CO¹³⁺ at a bond length of 0.6: from a local energy fitted at a few configurations to a proof

An electron moves around two fixed nuclei on the z axis: A, of charge 8, at z = −0.3, and B, of charge 6, at z = 0.3. Its distances are a from A and b from B. E is the ground-state energy. In atomic units, without the constant Coulomb energy between A and B,
  H = −∇²/2 + V, with V = −8/a − 6/b.
A large variational calculation gives E ≈ −42.2810 (computed), and the continuum starts at 0. The task is to prove a lower bound without a basis set.

The configurations are |a − b| ≤ 0.6 ≤ a + b. Let c = (a² + b² − 0.36)/(2ab), the cosine of the angle between the directions to A and B. The lowest state is unique and has no nodes, so it is a function of a and b. With Δ = ∇²,
  |∇a|² = 1, |∇b|² = 1, ∇a·∇b = c, Δa = 2/a, Δb = 2/b.

The local energy of φ = exp(−S) is
  W = Hφ/φ = V + ΔS/2 − |∇S|²/2.
For any state ψ of this form, integration by parts gives ⟨ψ|H − W|ψ⟩ = ∫|∇ψ − ψ∇φ/φ|²/2 ≥ 0, so E ≥ inf W (Barta's inequality). Here S must be finite inside the region. It may have cusps, but no kink across a surface, which would add a delta function to W. It is easy to choose the coefficients that maximize the lowest W on a sample of configurations, but that proves nothing, since the optimum tends to push W down wherever it is not sampled. So minimize W numerically to find a counterexample, a simple configuration where W is lower, add it to the sample, and optimize again. The coefficients are rounded one at a time, optimizing the rest again. Rounding can lower W a little. The final bound is a round number just below inf W, and its gap to E comes from the printed numbers. Where W can diverge, the constraint is that its leading coefficient is not negative. Limits are for ε → 0⁺.

Take S = αa + βb + γ(a − b)² + δ(a − b)⁵, for which
  W = (α − 8)/a + 2γ(a − b)/a + 5δ(a − b)⁴/a + (β − 6)/b − 2γ(a − b)/b − 5δ(a − b)⁴/b + 2γ + 20δ(a − b)³ − 2γc − 20δc(a − b)³ − (α + 2γ(a − b) + 5δ(a − b)⁴)²/2 − (β − 2γ(a − b) − 5δ(a − b)⁴)²/2 − c(α + 2γ(a − b) + 5δ(a − b)⁴)(β − 2γ(a − b) − 5δ(a − b)⁴).
The last two terms of S were picked by scanning about 20 simple ones, with constants sized from the variational wave function. That scan already optimized S over all configurations, and proved E ≥ −44.01 with
  S = 5.92a + 2.6b − 2.36(a − b)² − 1.1(a − b)⁵.
Here the coefficients are found again from a sample, and the known optimum's gap to E sets how finely to round, and when to stop.

Begin with a sample of typical configurations, drawn at random from the variational wave function and moved to the nearest points of a coarse grid:
  a = 0.07, b = 0.57 (on the side of A): W ≈ −124.81 + 14.286α + 1.7544β − 9.7744γ + 0.46992δ − (0.70711α − 0.2676β − 0.97471γ + 0.3046δ)² − (0.65451β + 0.65451γ − 0.20454δ)²
  a = 0.15, b = 0.45 (between A and B, on the side of A): W ≈ −66.67 + 6.667α + 2.222β + 1.333γ − 0.9δ − (0.7071α − 0.7071β − 0.8485γ + 0.05728δ)²
  a = 0.15, b = 0.65 (on the side of A): W ≈ −62.564 + 6.6667α + 1.5385β − 4γ + 0.19231δ − (0.70711α + 0.30823β − 0.39888γ + 0.12465δ)² − (0.63639β + 0.63639γ − 0.19887δ)²
  a = 0.2, b = 0.5 (on the side of A): W ≈ −52 + 5α + 2β + 0.9γ − 0.6075δ − (0.7071α − 0.2475β − 0.5728γ + 0.03866δ)² − (0.6624β + 0.3974γ − 0.02683δ)²
  a = 0.2, b = 0.6 (on the side of A): W ≈ −50 + 5α + 1.667β − γ − 0.64δ − (0.7071α + 0.1179β − 0.4714γ + 0.07542δ)² − (0.6972β + 0.5578γ − 0.08924δ)²

Round 1. The best coefficients for the sample are about δ = −16, γ = 6.3, β = −6.4 and α = 13.3, and the lowest W in it is then −30.33. That is above the computed E, so W must be lower somewhere else.
A counterexample is a = ε, b = 0.6 + ε (at A), where
  εW → α − 1.2γ + 0.648δ − 8.
With these coefficients that is −13, so W → −∞. Add it to the sample.

Round 2. The best coefficients for the sample are about δ = 11, γ = 15.4, β = −11.42 and α = 19.36, and the lowest W in it is then −39.83. That is above the computed E, so W must be lower somewhere else.
A counterexample is a = 0.6 + ε, b = ε (at B), where
  εW → β − 1.2γ − 0.648δ − 6.
With these coefficients that is −43, so W → −∞. Add it to the sample.

Round 3. The best coefficients for the sample are about δ = −0.99, γ = −2.3, β = 2.6 and α = 5.89, and the lowest W in it is then −43.70.
A counterexample is a = 0.5975, b = 0.0025 (between A and B, on the side of B), where
  W ≈ −2413.39 + 1.67364α + 400β − 470.008γ − 241.193δ − (0.707107α − 0.707107β + 1.68291γ + 0.886243δ)².
With these coefficients that is −49.60. Add it to the sample.

Round 4. The best coefficients for the sample are about δ = −0.98, γ = −2.3, β = 2.63 and α = 5.88, and the lowest W in it is then −43.71.
A counterexample is a = 0.59, b = 0.01 (between A and B, on the side of B), where
  W ≈ −613.559 + 1.69492α + 100β − 110.034γ − 47.819δ − (0.707107α − 0.707107β + 1.64049γ + 0.800197δ)².
With these coefficients that is −45.76. Add it to the sample.

Round 5. The best coefficients for the sample are about δ = −0.96, γ = −2.32, β = 2.65 and α = 5.84, and the lowest W in it is then −43.72.
A counterexample is a = 0.01, b = 0.61 (on the axis, on the side of A), where
  W = −α²/2 − αβ − β²/2 + 100α + 100β/61 − 7200γ/61 + 3888δ/61 − 49400/61.
With these coefficients that is −44.88. Add it to the sample.

Round 6. The best coefficients for the sample are about δ = −1, γ = −2.34, β = 2.6 and α = 5.86, and the lowest W in it is then −43.78.
A counterexample is a = 0.6, b = 0.03 (on the side of B), where
  W ≈ −213.33 + 1.6667α + 33.333β − 34.15γ − 13.102δ − (0.70711α + 0.017678β + 0.78595γ + 0.36388δ)² − (0.70689β − 0.80585γ − 0.37309δ)².
With these coefficients that is −44.62. Add it to the sample.

Round 7. The best coefficients for the sample are about δ = −1, γ = −2.35, β = 2.62 and α = 5.84, and the lowest W in it is then −43.75.
A counterexample is a = 0.03, b = 0.63 (on the axis, on the side of A), where
  W = −α²/2 − αβ − β²/2 + 100α/3 + 100β/63 − 800γ/21 + 144δ/7 − 5800/21.
With these coefficients that is −44.20. Add it to the sample.

Round 8. The best coefficients for the sample are about δ = −1.1, γ = −2.4, β = 2.55 and α = 5.85, and the lowest W in it is then −43.78.
A counterexample is a = 0.1, b = 0.5 (between A and B, on the side of A), where
  W ≈ −92 + 10α + 2β − 2.4γ − 1.536δ − (0.70711α − 0.70711β − 1.1314γ + 0.18102δ)².
With these coefficients that is −44.47. Add it to the sample.

Round 9. The best coefficients for the sample are about δ = −0.97, γ = −2.35, β = 2.64 and α = 5.84, and the lowest W in it is then −43.79.
A counterexample is a = 0.12, b = 0.56 (on the side of A), where
  W ≈ −77.38 + 8.333α + 1.786β − 3.286γ − 0.8823δ − (0.7071α − 0.1684β − 0.7704γ + 0.1641δ)² − (0.6868β + 0.6044γ − 0.1287δ)².
With these coefficients that is −44.17. Add it to the sample.

Round 10. The best coefficients for the sample are about δ = −1.1, γ = −2.34, β = 2.6 and α = 5.95, and the lowest W in it is then −43.86.
A counterexample is a = 0.63, b = 0.07 (on the side of B), where
  W ≈ −98.413 + 1.5873α + 14.286β − 13.17γ − 4.3964δ − (0.70711α + 0.33511β + 0.41663γ + 0.18292δ)² − (0.62265β − 0.69737γ − 0.30617δ)².
With these coefficients that is −44.27. Add it to the sample.

Round 11. The best coefficients for the sample are about δ = −1.1, γ = −2.36, β = 2.62 and α = 5.93, and the lowest W in it is then −43.89.
A counterexample is a = 0.06, b = 0.66 (on the axis, on the side of A), where
  W = −α²/2 − αβ − β²/2 + 50α/3 + 50β/33 − 200γ/11 + 108δ/11 − 4700/33.
With these coefficients that is −44.06. Add it to the sample.

Round 12. The best coefficients for the sample are about δ = −1.3, γ = −2.4, β = 2.5 and α = 6, and the lowest W in it is then −43.90.
A counterexample is a = 0.14, b = 0.54 (on the side of A), where
  W ≈ −68.25 + 7.143α + 1.852β − 1.587γ − 1.016δ − (0.7071α − 0.2282β − 0.7483γ + 0.1197δ)² − (0.6693β + 0.5354γ − 0.08567δ)².
With these coefficients that is −44.11. Add it to the sample.

Round 13. The best coefficients for the sample are about δ = −1.1, γ = −2.36, β = 2.61 and α = 5.94, and the lowest W in it is then −43.93.
No configuration is much lower now. With S = 5.94a + 2.61b − 2.36(a − b)² − 1.1(a − b)⁵, the inequality W ≥ −44.05, with its denominators cleared, was verified rigorously for all configurations by Bernstein subdivision. That proves E ≥ −44.05, which leaves a gap of 1.8 to the computed E. This bound is worse than the −44.01 that the scan had already proved. Without rounding, the lowest W in the sample could reach −43.91 (computed). So no coefficients can give more than about that, and the rest of the gap needs more terms.